Whole electrons as constraints: CBi as its bond stretches, (7e, 7o)

The bond length is set to r = 2.07, 4.1, 5.2 and 6.6 Å. At each point H is the Coulomb Hamiltonian of 7 electrons in the 7 active orbitals of a ²B₁ CASSCF/def2-SVP (core potential on Bi) solution, with 11 inner orbitals (6 a₁, 1 a₂, 2 b₁, 2 b₂) kept full. The orbitals are instead those of ²A₁ at 2.07 Å. This finite model is defined by its integrals in double precision, and its lower bounds say nothing about the continuum.

The active orbitals are rotated to diagonalize their Löwdin population on one side of the bond, A (Bi), assigned to A if that exceeds ½, and made natural within each side. At 6.6 Å, A has orbitals 1, 2 and 3 of these (C2v labels):
1 (a₁): Bi 6pσ
2 (b₁): Bi 6pπ
3 (b₂): Bi 6pπ
4 (a₁): C 2sσ
5 (a₁): C 2pσ
6 (b₂): C 2pπ
7 (b₁): C 2pπ

E(r) is H's lowest doublet eigenvalue, in millihartree (mEh) from −251.330 hartree, and the stretching energy is E(6.6 Å) − E(2.07 Å). Do the density-matrix lower bounds share out fractions of an electron, and what does it buy to forbid that?

Energy bounds are rounded outwards (lower ones down, upper ones up). The gaps and percentages that follow come from the printed numbers, and are rounded up where marked ≤.

⟨H⟩ is linear in the one- and two-electron density matrices (the moments), so its minimum under conditions that every state obeys is a lower bound, here certified in interval arithmetic. The minimizing moments are called the optimum. With annihilators a, occupations n = a†a and their total N, ⟨B†B⟩ ≥ 0 for any linear combination B of monomials aa (D), a†a† (Q) or a†a (G). For aaa (T1) or a†aa (T2), the three-electron terms cancel in ⟨B†B + BB†⟩ ≥ 0. With S_z = S = 1/2, the sum rules are ⟨X(N↑ − 4)⟩ = ⟨X(N↓ − 3)⟩ = ⟨XS₊⟩ = 0 for X = 1 or a†a.

A count K, meaning a sum of occupations with integer coefficients, has integer eigenvalues, so ⟨(K − j)(K − j − 1)⟩ ≥ 0 for every whole j. This cut is linear in the moments. It says that if ⟨K⟩ has the fractional part f, then K's variance is at least f(1 − f), where G only asks for 0.

Full CI gives a numerically exact trial state Ψ, and a stretching energy of 82.363 mEh. Each lower bound below is followed by its gap to the trial energy, as a share of that. N_A counts the active electrons on A, and is listed by its mean and variance (rounded and uncertified).
r | E ≤ | N_A in Ψ | E ≥ by DQG | its N_A | E ≥ by DQG+T1+T2 | its N_A
2.07 Å | −0.17 | 2.968, 0.560 | −23.1 (28%) | 2.980, 0.471 | −2.70 (3.1%) | 2.970, 0.542
4.1 Å | 81.331 | 3.001, 0.012 | 69.05 (15%) | 3.000, 0.017 | 81.233 (0.12%) | 3.001, 0.013
5.2 Å | 82.090 | 3.000, 0.001 | 71.10 (13%) | 3.000, 0.003 | 82.085 (0.0061%) | 3.000, 0.001
6.6 Å | 82.193 | 3.000, 0.000 | 71.34 (13%) | 3.000, 0.001 | 82.192 (≤ 0.0013%) | 3.000, 0.000
At 6.6 Å neither optimum clearly breaks the cut for N_A, but other counts can still be too sharp.

At 6.6 Å, Ψ has the leading weights |1112110⟩ 0.976, |1110112⟩ 0.024 (digits are occupations), and the mean occupations 1.00, 1.00, 1.00, 1.95, 1.00, 1.00, 0.05. The DQG optimum has 1.00, 1.00, 1.00, 1.88, 0.96, 0.96, 0.19. A search over coefficients 0 and ±1 now adds, at first one at a time, cuts that are violated by over 0.001 (n with no arrow counts both spins). Each line describes the optimum under the cuts above it, only the first few are shown, and a sum marked ≈ was taken before rounding. From DQG, each line's cut is the best of up to six tried.

From DQG, where E ≥ 71.34:
K = n₂↓ + n₃↓ + n₄↑ − n₄↓ − n₅↑ − n₆↑ has the mean −0.224 and the variance 0.126, below 0.776×0.224 = 0.174 (in Ψ, −0.222 and 0.173). Imposing ⟨K(K + 1)⟩ ≥ 0 gains next to nothing.
K = n₄↓ + n₅ + n₆↑ + n₇↓ has the mean 2.373 and the variance 0.185, below 0.373×0.627 = 0.234 (in Ψ, 2.333 and 0.222). Imposing ⟨(K − 2)(K − 3)⟩ ≥ 0 gains next to nothing.
K = n₄↓ + n₅↑ + n₆ + n₇↓ has the mean 2.373 and the variance 0.186, below 0.373×0.627 = 0.234 (in Ψ, 2.333 and 0.222). Imposing ⟨(K − 2)(K − 3)⟩ ≥ 0 gains next to nothing.
K = n₁ + n₂ + n₃ − n₄↑ − n₆ − n₇ has the mean 0.902 and the variance 0.053, below 0.902×0.098 = 0.088 (in Ψ, 0.976 and 0.023). Imposing ⟨K(K − 1)⟩ ≥ 0 gives E ≥ 71.66, with 2.9% of the gap closed so far.

At 4.1 Å, the orbitals are 1 [Bi 6pσ, a₁], 2 [Bi 6pπ, b₂], 3 [Bi 6pπ, b₁], 4 [C 2sσ, a₁], 5 [C 2pπ, b₂], 6 [C 2pσ, a₁] and 7 [C 2pπ, b₁], with the first 3 on A. Ψ has the leading weights |1112110⟩ 0.964, |1110112⟩ 0.024, |2112100⟩ 0.0054, |0112120⟩ 0.0053, and the mean occupations 1.00, 1.00, 1.00, 1.95, 1.00, 1.00, 0.05. The DQG optimum has 1.00, 1.00, 1.00, 1.87, 0.94, 0.95, 0.24.

From DQG, where E ≥ 69.05:
K = n₂↓ + n₄↑ + n₅↓ + n₆↓ − n₃↑ − n₄↓ has the mean 0.674 and the variance 0.154, below 0.674×0.326 = 0.220 (in Ψ, 0.765 and 0.181). Imposing ⟨K(K − 1)⟩ ≥ 0 gains next to nothing.
K = n₄↓ + n₅ + n₇ − n₁ has the mean 1.115 and the variance 0.063, below 0.115×0.885 = 0.102 (in Ψ, 1.023 and 0.037). Imposing ⟨(K − 1)(K − 2)⟩ ≥ 0 gives E ≥ 69.14, with 0.7% of the gap closed so far.
K = n₄↑ + n₆↓ − n₄↓ has the mean 0.612 and the variance 0.199, below 0.612×0.388 = 0.237 (in Ψ, 0.665 and 0.224). Imposing ⟨K(K − 1)⟩ ≥ 0 gives E ≥ 69.25, with 1.6% of the gap closed so far.
K = n₃ + n₄↓ − n₄↑ − n₅↓ has the mean 0.430 and the variance 0.195, below 0.430×0.570 = 0.245 (in Ψ, 0.333 and 0.223). Imposing ⟨K(K − 1)⟩ ≥ 0 gives E ≥ 69.31, with 2.1% of the gap closed so far.
K = n₄↑ + n₅ + n₇ − n₂ − n₃ has the mean 0.110 and the variance 0.060, below 0.110×0.890 = 0.098 (in Ψ, 0.024 and 0.026). Imposing ⟨K(K − 1)⟩ ≥ 0 gives E ≥ 69.43, with 3.1% of the gap closed so far.

The lower bounds after up to 113 such cuts each (at most 12 a round), with the share of each gap that the cut for N_A alone closes, and that all of them close (– if the search found none violated by over 0.001 at the start, or there was no gap):
r | DQG and cuts | N_A alone | all cuts | DQG+T1+T2 and cuts | N_A alone | all cuts
2.07 Å | −22.9 (28%) | – | 0.9% | −2.70 (3.1%) | – | –
4.1 Å | 69.89 (14%) | – | 6.8% | 81.233 (0.12%) | – | –
5.2 Å | 71.89 (12%) | – | 7.2% | 82.085 (0.0061%) | – | –
6.6 Å | 72.18 (12%) | – | 7.7% | 82.192 (≤ 0.0013%) | – | –

At 6.6 Å, DQG with cuts (38 s, the whole search included) is still looser than DQG+T1+T2 without (7.6 s). In this orbital space the stretching energy is at least 71.34 − (−0.17) = 71.51 mEh by DQG, and at least 82.192 − (−0.17) = 82.362 by DQG+T1+T2.